The best order of 6 unequal inverse-square repellers in a linear harmonic trap

6 classical particles move on the x axis: 2 of kind A (charge q = 1, trap energy 0.5x²), 2 of kind B (charge q = 2, trap energy x²), 1 of kind C (charge q = 6, trap energy 3x²) and 1 of kind D (charge q = 9, trap energy 4.5x²). A pair at distance r adds qq′/r². Find the order in the ground state, and enclose its energy E₀.

Bounds, including the cost of other orders, are rounded outwards (lower ones down, upper ones up), and the closest rival's energy down and its slack up. Percentages come from the printed bounds.

Clusters first. Write each trap energy as kx²/2. The k total 21, so Lagrange's identity bounds the trap energy below by Σ_pairs kk′r²/42, and each pair can be minimized alone.
pair | number | energy | best r | minimum
AA | 1 | (1/42)r² + 1/r² | 2.546 | 0.3086
AB | 4 | (1/21)r² + 2/r² | 2.546 | 0.6172
AC | 2 | (1/7)r² + 6/r² | 2.546 | 1.8516
AD | 2 | (3/14)r² + 9/r² | 2.546 | 2.7775
BB | 1 | (2/21)r² + 4/r² | 2.546 | 1.2344
BC | 2 | (2/7)r² + 12/r² | 2.546 | 3.7033
BD | 2 | (3/7)r² + 18/r² | 2.546 | 5.5549
CD | 1 | (9/7)r² + 54/r² | 2.546 | 16.6648
So E₀ ≥ 48.45. The sum of a triple's three such pair energies has the minimum (certified as below) ABA 1.799 (×2), ACA 4.320 (×1), ADA 6.184 (×1), ABB 2.931 (×2), ACB 6.759 (×4), ADB 9.567 (×4), ADC 22.944 (×2), BCB 9.759 (×1), BDB 13.537 (×1), BDC 29.112 (×2). Each pair lies in 4 triples, and dividing the total by 4 gives E₀ ≥ 53.16. The 15 clusters of 4, divided by 6, give 58.64. The 6 clusters of 5, divided by 4, give 63.49.

In a fixed order each pair energy is convex in x′ − x, so it lies above its tangent at trial positions, a constant force 2qq′/r³. The particles then decouple. With G the net force on one from the others, minimizing kx²/2 − Gx gives E ≥ E_trial − Σ (kx − G)²/(2k) for that whole order. Take ABCDBA at −3.76, −2.65, −1.15, 0.81, 2.52, 3.65. For each later particle, a row gives the distance, the pair energy and the force on that particle.
A₁ | 1.11, 1.623, 2.925 | 2.61, 0.881, 0.675 | 4.57, 0.431, 0.189 | 6.28, 0.051, 0.016 | 7.41, 0.018, 0.005
B₂ | 1.5, 5.333, 7.111 | 3.46, 1.504, 0.869 | 5.17, 0.15, 0.058 | 6.3, 0.05, 0.016
C₃ | 1.96, 14.057, 14.344 | 3.67, 0.891, 0.486 | 4.8, 0.26, 0.109
D₄ | 1.71, 6.156, 7.2 | 2.84, 1.116, 0.786
B₅ | 1.13, 1.566, 2.772
particle | G | kx | slack
A₁ | −3.81 | −3.76 | 0.0013
B₂ | −5.129 | −5.3 | 0.0073
C₃ | −7.153 | −6.9 | 0.0053
D₄ | 7.416 | 7.29 | 0.00088
B₅ | 4.988 | 5.04 | 0.00068
A₆ | 3.688 | 3.65 | 0.00072
The rows' pair energies sum to 3.004 + 7.037 + 15.208 + 7.272 + 1.566, and the trap adds 34.023. The minimum for ABCDBA is therefore in [68.093, 68.110].

trial for ABCDBA | lower | upper | gap/E₀
equal spacing 1.5 from −3.85, matched to the equilibrium | 9 | 74 | 95%
equilibrium rounded to 0.1 | 66.0 | 68.3 | 3.4%
equilibrium rounded to 0.01 | 68.093 | 68.110 | 0.025%
equilibrium rounded to 0.001 | 68.108532 | 68.108571 | 5.7×10⁻⁵%
Measured from the final upper bound, the cluster bounds leave 29%, 22%, 14% and 6.8%.

The closest rival, AACDBB, taken at −3.76, −2.83, −1.47, 0.51, 2.13, 3.32, has the unbalanced forces 0.012, 0.013, −0.056, −0.053, 0.027, −0.023, so it can't go below its energy less its slack, 68.548 − 0.001 = 68.547. Certifying all 90 orders (up to reflection) at their equilibria, in interval arithmetic, took 0.1 s. The table has the lowest 14 and the highest two.
rank | order | spacings | E, at least
1 | ABCDBA | 1.12, 1.49, 1.96, 1.71, 1.13 | 68.108565
2 | AACDBB | 0.93, 1.36, 1.98, 1.62, 1.19 | 68.547
3 | ABCDAB | 1.12, 1.49, 1.96, 1.46, 1.01 | 68.694
4 | AABDCB | 0.90, 0.96, 1.60, 1.99, 1.64 | 68.771
5 | ABDCAB | 1.13, 1.71, 1.96, 1.26, 0.99 | 68.778
6 | ABADCB | 1.09, 0.92, 1.37, 1.98, 1.64 | 69.033
7 | ABBDCA | 1.09, 1.08, 1.55, 2.01, 1.59 | 69.081
8 | AADCBB | 0.95, 1.57, 1.95, 1.41, 1.17 | 69.22
9 | BACDAB | 0.99, 1.26, 1.96, 1.46, 1.01 | 69.36
10 | AABCDB | 0.89, 0.94, 1.39, 1.95, 1.87 | 69.63
11 | ABDACB | 1.13, 1.70, 1.30, 1.16, 1.62 | 69.72
12 | BAADCB | 0.95, 0.74, 1.35, 1.98, 1.64 | 69.91
13 | ABDBCA | 1.13, 1.70, 1.49, 1.35, 1.56 | 69.92
14 | ACDBAB | 1.59, 2.01, 1.54, 0.88, 0.95 | 69.93
89 | CBBAAD | 1.28, 0.88, 0.71, 0.60, 1.19 | 83.23
90 | CBAABD | 1.26, 0.72, 0.58, 0.71, 1.39 | 83.74
The first equilibrium's energy is at most 68.108566. So 68.108565 ≤ E₀ ≤ 68.108566, and the ground state is ABCDBA. Any inequivalent order costs at least 0.43 more, about 0.63% of E₀.